Bounds on the magnetization curve of the spin-1 Heisenberg antiferromagnet on a 2/7-depleted square lattice, J = (2/3, 1, 3/4, 1)

Spins 1 sit on an infinite square lattice with 2/7 of its sites removed. Its 2D cell has five sites (A1, A2, B1, B2, C), and C(0,1) is C shifted by (0,1) cells. Each cell's seven bonds form four symmetry classes:
class 1, J₁ = 2/3: A1–C, A2–C(0,1) (making three-site paths)
class 2, J₂ = 1: A1–B2, A2–B1 (making dimers)
class 3, J₃ = 3/4: A1–B1, A2–B2 (making dimers)
class 4, J₄ = 1: B1–B2(1,0) (making dimers)
H = Σ J Sᵢ·Sⱼ − h Σ Sᶻᵢ counts each bond once, with ħ = 1. Bound the ground-state energy per site e at every h ≥ 0, and the field h* at which all spins become polarized.

Decimal bounds and ranges are rounded outwards (lower ends down, upper ends up). Gaps and the trial energy's size come from the rounded bounds.

Let c₁, c₂, c₃, c₄ be the mean of ⟨S·S⟩ over each class, and m that of ⟨Sᶻ⟩, which by site letter is m = (2/5)m(A) + (2/5)m(B) + (1/5)m(C). Then e = (4/15)c₁ + (2/5)c₂ + (3/10)c₃ + (1/5)c₄ − hm. A piece with total spin T has Tᶻ ≤ T, so any rising line under its levels, plotted against T, is an operator inequality in Tᶻ. Averaged over the piece's symmetry copies, it holds for these means in any state. S₁, S₂, … are a piece's spins as listed, and a sum of spins shares its letter with its quantum number.

The bond A1–C has levels −2, −1, 1 at T = 0, 1, 2, so c₁ ≥ max[−2, m(A) + m(C) − 2, 2m(A) + 2m(C) − 3].
The bond A1–B2 likewise gives c₂ ≥ max[−2, m(A) + m(B) − 2, 2m(A) + 2m(B) − 3].
The bond A1–B1 likewise gives c₃ ≥ max[−2, m(A) + m(B) − 2, 2m(A) + 2m(B) − 3].
The bond B1–B2(1,0) likewise gives c₄ ≥ max[−2, 2m(B) − 2, 4m(B) − 3].
(a) On the square {A1, A2, B1, B2} (opposite corners first), K = S₁+S₂, L = S₃+S₄ and T = K+L give K·L = (1/2)T(T+1) − (1/2)L(L+1) − (1/2)K(K+1). Its lowest level for each T is −6, −5, −3, 0, 4 at T = 0, 1, 2, 3, 4, and Tᶻ averages to 2m(A) + 2m(B). So
  2c₂ + 2c₃ ≥ max[−6, 2m(A) + 2m(B) − 6, 4m(A) + 4m(B) − 7, 6m(A) + 6m(B) − 9, 8m(A) + 8m(B) − 12].
(b) On the three-arm star {B1, A1, A2, B2(1,0)}, K = S₂+S₃+S₄ and T = S₁+K give S₁·K = (1/2)T(T+1) − (1/2)K(K+1) − 1. Its lowest level for each T is −2, −3, −4, −1, 3 at T = 0, 1, 2, 3, 4, and Tᶻ averages to 2m(A) + 2m(B). So
  c₂ + c₃ + c₄ ≥ max[−4, 6m(A) + 6m(B) − 10, 8m(A) + 8m(B) − 13].
(c) On the two-arm star {A1, B2, C}, K = S₂+S₃ and T = S₁+K give S₁·K = (1/2)T(T+1) − (1/2)K(K+1) − 1. Its lowest level for each T is −2, −3, −1, 2 at T = 0, 1, 2, 3, and Tᶻ averages to m(A) + m(B) + m(C). So
  c₁ + c₂ ≥ max[−3, 2m(A) + 2m(B) + 2m(C) − 5, 3m(A) + 3m(B) + 3m(C) − 7].
(d) The three-arm star {A1, B1, B2, C} has the levels of (b), and Tᶻ averages to m(A) + 2m(B) + m(C). So
  c₁ + c₂ + c₃ ≥ max[−4, 3m(A) + 6m(B) + 3m(C) − 10, 4m(A) + 8m(B) + 4m(C) − 13].

Minimizing e under these, with c₁ ≤ 1, c₂ ≤ 1, c₃ ≤ 1, c₄ ≤ 1, |m(A)| ≤ 1, |m(B)| ≤ 1 and |m(C)| ≤ 1, gives a broken line:
h | optimal c₁, c₂, c₃, c₄ | optimal m(A), m(B), m(C) | e ≥
0 to 1/3 | −2, −1, −1, −2 | 3/4, 0, −3/4 | −49/30 − (3/20)h
1/3 to 2/3 | −3/2, −3/2, −1, −3/2 | 1/4, 1/4, 1/4 | −8/5 − (1/4)h
2/3 to 22/15 | −4/3, −5/3, −1, −4/3 | 0, 1/3, 2/3 | −143/90 − (4/15)h
22/15 to 8/3 | −1, −3/2, −1, −3/2 | 1/4, 1/4, 3/4 | −22/15 − (7/20)h
8/3 to 35/12 | −1/2, −3/2, −1, −3/2 | 1/4, 1/4, 1 | −4/3 − (2/5)h
35/12 to 49/12 | 0, −1, −1/2, −1 | 1/2, 1/2, 1 | −3/4 − (3/5)h
49/12 to 11/2 | 1, 0, 0, −1 | 1, 1/2, 1 | 1/15 − (4/5)h
above 11/2 | 1, 1, 1, 1 | 1, 1, 1 | 7/6 − h
As e is concave in h, and its slope is at least −1, only the corners need proof, each by a positive combination of the inequalities. For example:
  h = 0: e = (1/15)c₁ + (1/5)(c₂ + c₃ + c₄) + (1/10)(c₁ + c₂) + (1/10)(c₁ + c₂ + c₃) ≥ −2/15 − 4/5 − 3/10 − 2/5 = −49/30
  h = 8/3: e = (1/5)(c₁ − 2m(A) − 2m(C)) + (1/30)(c₂ − m(A) − m(B)) + (1/5)(c₄ − 2m(B)) + (1/10)(c₂ + c₃ − m(A) − m(B)) + (1/5)(c₂ + c₃ − 2m(A) − 2m(B)) + (1/15)(c₁ + c₂ − 2m(A) − 2m(B) − 2m(C)) ≥ −3/5 − 1/15 − 2/5 − 3/10 − 7/10 − 1/3 = −12/5
  h = 11/2: e = (4/15)(−m(A)) + (17/30)(−m(C)) + (4/15)(c₁ − 2m(A) − 2m(C)) + (2/5)(c₂ − 2m(A) − 2m(B)) + (3/10)(c₃ − 2m(A) − 2m(B)) + (1/5)(c₄ − 4m(B)) ≥ −4/15 − 17/30 − 4/5 − 6/5 − 9/10 − 3/5 = −13/3

Trial states give upper bounds. In the cone state the spins have azimuth 0° at A1, 0° at A2, 180° at B1, 180° at B2, 180° at C, advancing by 180° and 0° per cell along the axes, and one polar angle θ. So e ≤ −(7/6) sin²θ + (7/6) cos²θ − h cos θ, which is least at cos θ = (3/14)h, up to 1.
State 1 has all spins up: c₁ = 1, c₂ = 1, c₃ = 1, c₄ = 1 and m = 1, so e ≤ 7/6 − h.

The pieces are added one at a time below. Gaps are relative to 1.166, the size of the trial energy at h = 0. The last column is what the inequalities allow once e is at most the trial energy, before that is rounded.
h | e ≥ from bonds | with (a) | with (b) | with (c) | with (d) | e ≤ | gap | m over its saturated value
0 | −2.334 | −2.034 | −1.834 | −1.734 | −1.634 | −1.166 (cone) | 40% | ≤ 0.46
1 | −2.334 | −2.034 | −1.934 | −1.856 | −1.856 | −1.273 (cone) | 50% | ≤ 0.63
2 | −2.467 | −2.167 | −2.167 | −2.167 | −2.167 | −1.595 (cone) | 49% | ≤ 0.78
3 | −2.717 | −2.567 | −2.567 | −2.550 | −2.550 | −2.130 (cone) | 36% | 0.16 to 0.89
4 | −3.300 | −3.150 | −3.150 | −3.150 | −3.150 | −2.880 (cone) | 23% | 0.36 to 0.97
5 | −3.934 | −3.934 | −3.934 | −3.934 | −3.934 | −3.833 (state 1) | 8.7% | 0.69 to 1.00

Above h = 11/2 the lower bound equals the polarized state's energy, so h* ≤ 11/2. The cone is lower than that state up to h = 14/3. Small tilts εu, with u = −3, −3, 4, 4, 1 on A1, A2, B1, B2, C and reversed with each step along the first axis, do better. As Σ(uᵢ − uⱼ)² is 32, 98, 98 and 64 by class, they change a cell's energy by ε²/2 times hΣSᵢuᵢ² − ΣJSᵢSⱼ(uᵢ − uⱼ)² = 51h − 1541/6, which is negative for h < 1541/306. So 5.035 ≤ h* ≤ 5.500.